Lowest subband of a pair of parallel wires with 250 meV barriers

In this cross-section the outer rectangles reach to infinity. The inner columns are 4, 8 and 4 nm wide, and the inner row is 8 nm high.

  1    2    3    4    5
  6   [7]   8   [9]  10
 11   12   13   14   15

Brackets mark the well material, with V = 0 and effective mass m = 0.045. Elsewhere V = 250 meV and m = 0.08. Bound the lowest level E of −∇·c∇ + V in the plane, where c = (38.1/m) meV·nm². Then bound the probabilities of some well-occupied rectangles.

Bounds, including those on probabilities, are rounded outwards (lower ones down, upper ones up). Gaps and the probabilities' ranges come from the printed bounds.

In meV and nm, c = 846.7 in the well and 476.3 outside. Motion along any one column or row costs at least that line's one-dimensional lowest level ε.

line | well widths | ε ≥
column 1, 6, 11 | no well | 250
column 2, 7, 12 | 8 nm | 50.6
column 3, 8, 13 | no well | 250
column 4, 9, 14 | 8 nm | 50.6
column 5, 10, 15 | no well | 250
row 1, 2, 3, 4, 5 | no well | 250
row 6, 7, 8, 9, 10 | 4 nm and 4 nm | 106.6
row 11, 12, 13, 14, 15 | no well | 250

With ε as the potential along the other axis, and the smaller c throughout, the adiabatic bound is E ≥ 136.0 by columns and 140.3 by rows. Hard walls around a 4×8 nm rectangle give E ≤ 846.7×5π²/64 ≤ 652.9, too high to show binding.

Hersch's method gives each shared border its own number p, and adds p∫ψ² over that border to the energy on one side and −p∫ψ² on the other, which changes nothing in total. Each rectangle then separates into intervals with these Robin coefficients at their ends (c∂ψ/∂n + pψ = 0), and E is at least the lowest rectangle's level. The table gives each interval's two coefficients and its ground state, with rounded constants and coordinates measured within the rectangle, and adds up the exact levels, each rounded down.

rectangle | x ends: ground state | y ends: ground state | level ≥
1 | (open, −147): exp(0.309x) | (−163.2, open): exp(−0.343y) | 250 − 45.4 − 56.0 = 148.6
2 | (147, 133.7): cos(0.350x − 0.72) | (−275.7, open): exp(−0.579y) | 250 + 58.2 − 159.7 = 148.5
3 | (−133.7, −133.7): cosh(0.326x − 1.3) | (−155.6, open): exp(−0.327y) | 250 − 50.5 − 50.9 = 148.6
4 | (133.7, 147): cos(0.350x − 0.68) | (−275.7, open): exp(−0.579y) | 250 + 58.2 − 159.7 = 148.5
5 | (−147, open): exp(−0.309x) | (−163.2, open): exp(−0.343y) | 250 − 45.4 − 56.0 = 148.6
6 | (open, −247.6): exp(0.520x) | (163.2, 163.2): cos(0.240y − 0.96) | 250 − 128.8 + 27.4 = 148.6
7 | (247.6, 239.1): cos(0.346x − 0.70) | (275.7, 275.7): cos(0.236y − 0.94) | 101.5 + 47.1 = 148.6
8 | (−239.1, −239.1): cosh(0.518x − 2.1) | (155.6, 155.6): cos(0.236y − 0.94) | 250 − 127.9 + 26.5 = 148.6
9 | (239.1, 247.6): cos(0.346x − 0.68) | (275.7, 275.7): cos(0.236y − 0.94) | 101.5 + 47.1 = 148.6
10 | (−247.6, open): exp(−0.520x) | (163.2, 163.2): cos(0.240y − 0.96) | 250 − 128.8 + 27.4 = 148.6
11 | (open, −147): exp(0.309x) | (open, −163.2): exp(0.343y) | 250 − 45.4 − 56.0 = 148.6
12 | (147, 133.7): cos(0.350x − 0.72) | (open, −275.7): exp(0.579y) | 250 + 58.2 − 159.7 = 148.5
13 | (−133.7, −133.7): cosh(0.326x − 1.3) | (open, −155.6): exp(0.327y) | 250 − 50.5 − 50.9 = 148.6
14 | (133.7, 147): cos(0.350x − 0.68) | (open, −275.7): exp(0.579y) | 250 + 58.2 − 159.7 = 148.5
15 | (−147, open): exp(−0.309x) | (open, −163.2): exp(0.343y) | 250 − 45.4 − 56.0 = 148.6

Hence E ≥ 148.5, set by rectangles 2, 4, 12 and 14. Subdividing tightens this. Each row below uses the optimal p on its grid for the lower bound, and Rayleigh–Ritz with piecewise biquadratic functions for the upper one. Those end in exponential tails.

parts per inner side | per open side | numbers p | lower | upper | gap/upper | time
1 | 1 | 22 | 148.6 | 150.4 | 1.2% | 6 ms
2 | 2 | 104 | 148.88 | 149.47 | 0.39% | 10 ms
4 | 4 | 448 | 149.02 | 149.17 | 0.10% | 40 ms
8 | 8 | 1856 | 149.081 | 149.121 | 0.027% | 0.1 s
16 | 17 | 8068 | 149.102 | 149.114 | 0.0080% | 1.2 s

Against 149.114, the adiabatic 140.3 is 5.9% too low, Hersch's 148.5 is 0.41% too low, and the hard-wall value is 4.38 times as high.

Add a potential ±v where the ground state has probability P. As a trial state it gives E(±v) ≤ E ± vP, so with E ≤ 149.114, Hersch's lower bounds on E(+v) and E(−v) confine P.

place | v | E(+v) ≥ | E(−v) ≥ | proved range of P | best trial state
7 | 0.5 | 149.235 | 148.903 | 24.2% to 42.2% | 33.2%
8 | 5 | 149.697 | 148.447 | 11.6% to 13.4% | 12.5%
6 | 5 | 149.320 | 148.767 | 4.1% to 7.0% | 5.5%
the barrier | 5 | 150.746 | 147.389 | 32.6% to 34.5% | 33.6%